Nucleation of superconductivity at a surface in a stepped magnetic field

The linearized Ginzburg–Landau operator H = −∂²/∂x² + (−i∂/∂y − A(x))² acts in the continuum half-plane, with ∂ψ/∂x = 0 at x = 0. The field B = A′ is 0.5 for 0 < x < 1, 0 for 1 < x < 3 and 1 for x > 3, and A(0) = 0. Enclose E, the bottom of the spectrum.

Bounds are rounded outwards (lower ones down, upper ones up), and the least values of G and the parabolas' minima are rounded down. Gaps come from the printed numbers.

Here A = ½x, 0.5 and x − 2.5 in turn. For ψ = e^(iky)f(x), the potential for f is (A − k)², with lowest level E(k).

From above, take f = 63 + 4x − 4x² on 0 < x < 4.5, and 0 elsewhere.
x | ∫f² | ∫f′² | ∫Af² | ∫A²f²
0 to 1 | 60803/15 | 16/3 | 60803/60 | 141577/420
1 to 3 | 87886/15 | 992/3 | 43943/15 | 43943/30
3 to 4.5 | 8523/10 | 1032 | 30681/40 | 214803/280
The best k is ⟨A⟩ ≈ 0.4375, with energy 0.1271 + 0.2386 − 0.1914, so E ≤ 0.175.

At k = 0.4, for any continuous F, expanding ∫(f′ + Ff)² ≥ 0 bounds E(k) by the least of G = F′ − F² + (A − 0.4)².
x | F | G | least
0 to 0.25 | 0.04x | 0.2 − 0.4x + 0.2484x² | 0.115
0.25 to 0.5 | −0.02 + 0.12x | 0.2796 − 0.3952x + 0.2356x² | 0.140
0.5 to 0.75 | −0.02 + 0.12x | 0.2796 − 0.3952x + 0.2356x² | 0.115
0.75 to 1 | −0.02 + 0.12x | 0.2796 − 0.3952x + 0.2356x² | 0.113
1 to 1.25 | −0.02 + 0.12x | 0.1296 + 0.0048x − 0.0144x² | 0.113
1.25 to 1.5 | −0.07 + 0.16x | 0.1651 + 0.0224x − 0.0256x² | 0.141
1.5 to 1.75 | −0.07 + 0.16x | 0.1651 + 0.0224x − 0.0256x² | 0.125
1.75 to 2 | −0.14 + 0.2x | 0.1904 + 0.056x − 0.04x² | 0.142
2 to 2.25 | −0.14 + 0.2x | 0.1904 + 0.056x − 0.04x² | 0.113
2.25 to 2.5 | −0.23 + 0.24x | 0.1971 + 0.1104x − 0.0576x² | 0.113
2.5 to 2.75 | −0.43 + 0.32x | 0.1451 + 0.2752x − 0.1024x² | 0.127
2.75 to 3 | −0.76 + 0.44x | −0.1276 + 0.6688x − 0.1936x² | 0.136
3 to 3.25 | −0.88 + 0.48x | 8.1156 − 4.9552x + 0.7696x² | 0.139
3.25 to 3.5 | −0.88 + 0.48x | 8.1156 − 4.9552x + 0.7696x² | 0.140
above 3.5 | −2.35 + 0.9x | 3.7875 − 1.57x + 0.19x² | 0.544
The boundary term has the right sign, as F(0) = 0 ≥ 0, so E(0.4) ≥ 0.113, against an uncertified estimate of 0.152.

Outside −2.5 ≤ k ≤ 3, |A − k| ≥ 2.5 for 0 ≤ x ≤ 3. Any zero of A − k then has 2.5 magnetic lengths of uniform field on each side. Cut out with Neumann ends, that oscillator starts above 0.98|B|, and the potential is higher everywhere else, so E(k) ≥ 0.98. In between, E(k) − k² is a minimum of functions linear in k, so it's concave and lies above its chords. Fine step potentials bound E(k) at each node:
k | E(k) ≥ | parabola below E back to the last node (rounded) | its minimum
−2.5 | 8.083 | – | –
0.3 | 0.164 | k² − 0.6282k + 0.2625 | 0.164 at 0.3
0.5 | 0.157 | k² − 0.8350k + 0.3245 | 0.150 at 0.42
1 | 0.418 | k² − 0.9780k + 0.3960 | 0.157 at 0.5
1.9 | 0.961 | k² − 2.2967k + 1.7147 | 0.395 at 1.15
3 | 0.999 | k² − 4.8655k + 6.5954 | 0.677 at 2.43
The weakest stretch, 0.3 to 0.5, gives E ≥ 0.150.

Finite elements at k = 0.421 give E ≤ 0.151774. Adding nodes where the bound is weakest, with each E(k) bounded to five places:
nodes | weakest k | lower | gap/max abs(B) | seconds
2 | 0.89 | −3.5 | 3.7 | 0.5
4 | 0.34 | −0.02 | 0.17 | 0.8
7 | 0.41 | 0.151716 | 5.8e-5 | 1
9 | 0.42 | 0.151754 | 2.0e-5 | 1
With 9 nodes, the parabolas stay above the unrounded upper bound outside [0.4, 0.44], so any minimizing k lies there.

At k = 0.421, ⟨x⟩ ≈ 1.36, ⟨(A − k)²⟩ ≈ 0.0479 and E″ ≈ 1.7, and the regions hold 0.4148, 0.5250 and 0.0602 of the state (uncertified). The band dips at least 0.848 below the bulk Landau level 1.